Sharing out the kinetic energy in HeH₂³⁺ as a bent triatomic

Nuclei 1–3, of charges 1, 2, 1, are fixed in the xy plane with R₁₂ = 1, R₂₃ = 1.5 and an angle of 90° at 2, which the x axis bisects. An electron in ℝ³, at distances r₁, r₂, r₃ from them, has H = −½Δ − 1/r₁ − 2/r₂ − 1/r₃ in atomic units. How well do fragments of fewer than 3 nuclei bound its ground energy E from below?

Bounds are rounded outwards (lower ones down, upper ones up). Gaps, and the percentages of them closed, come from the printed bounds.

The point group is Cs, and no two sites are equivalent. The distances are
site | to 1 | to 2 | to 3
1 | 0 | 1 | 1.80
2 | 1 | 0 | 1.5
3 | 1.80 | 1.5 | 0

If H is an average of Hamiltonians with charges on fewer sites, E is at least the average of their ground energies, since H's ground state is a trial state for each of these fragments. Single atoms do best with charge 4 each and the weights 1/4, 1/2 and 1/4, which gives E ≥ −8. For more sites, a search with linear programs picks weights, and charges in steps of 0.25. Pairs are certified in spheroidal coordinates.

With nearest-neighbour pairs:
−½Δ − 1.75/r₁ − 1.75/r₂ (sites 1 apart) ≥ −3.584, weight 4/9
−½Δ − 2/r₁ − 2/r₂ ≥ −4.411, weight 1/9
−½Δ − 2.25/r₂ − 2.25/r₃ (sites 1.5 apart) ≥ −4.360, weight 4/9
The charges add up: (4/9)(1.75) + (1/9)(2) = 1 on {1}; (4/9)(1.75) + (1/9)(2) + (4/9)(2.25) = 2 on {2}; (4/9)(2.25) = 1 on {3}. So E ≥ −(4/9)(3.584) − (1/9)(4.411) − (4/9)(4.360) ≥ −4.021.

With all pairs:
−½Δ − 1.75/r₁ − 1.75/r₂ (sites 1 apart) ≥ −3.584, weight 3/79
−½Δ − 1.75/r₁ − 2/r₂ ≥ −4.011, weight 37/79
−½Δ − 2.25/r₁ − 2.25/r₃ (sites 1.80 apart) ≥ −4.006, weight 4/79
−½Δ − 2.25/r₂ − 2/r₃ (sites 1.5 apart) ≥ −4.046, weight 35/79
The charges add up: (3/79)(1.75) + (37/79)(1.75) + (4/79)(2.25) = 1 on {1}; (3/79)(1.75) + (37/79)(2) + (35/79)(2.25) = 2 on {2}; (4/79)(2.25) + (35/79)(2) = 1 on {3}. So E ≥ −(3/79)(3.584) − (37/79)(4.011) − (4/79)(4.006) − (35/79)(4.046) ≥ −4.011.

All 3 nuclei together, with 12 Sturmian shells each, give −3.7125 ≤ E ≤ −3.7035 in 1.2 s. Gaps are measured from −3.7035.
fragments | site sets tried | lower | gap/(−E) | previous gap closed | added time
atoms | 3 | −8 | 116% | – | –
nearest-neighbour pairs | 2 | −4.021 | 8.6% | 93% | 90 ms
all pairs | 3 | −4.011 | 8.3% | 3% | 40 ms

By weight, the chosen pairs are 1.26 apart, against 1.43 over all 3 pairs. Searching again without one pair takes −4.011 to −5.110 for {2,3}, −5.082 for {1,2} and −4.021 for {1,3}. The pair bound lets each fragment choose its own state, with these uncertified moments:
state | ⟨−½Δ⟩ | ⟨1/r⟩ at 1 | ⟨1/r⟩ at 2 | ⟨1/r⟩ at 3
{1,2}, charges 1.75, 1.75 | 2.02 | 1.60 | 1.60 | –
{1,2}, charges 1.75, 2 | 2.26 | 1.51 | 1.82 | –
{1,3}, charges 2.25, 2.25 | 2.22 | 1.38 | – | 1.38
{2,3}, charges 2.25, 2 | 2.25 | – | 1.84 | 1.08
all 3 | 2.1 | 1.12 | 2.00 | 0.707

The nuclei repel by at least 3.888, so the −4.021 from nearest-neighbour pairs, unlike the atoms' bound, puts this geometry above −2, the energy of He⁺ and 2 distant bare nuclei.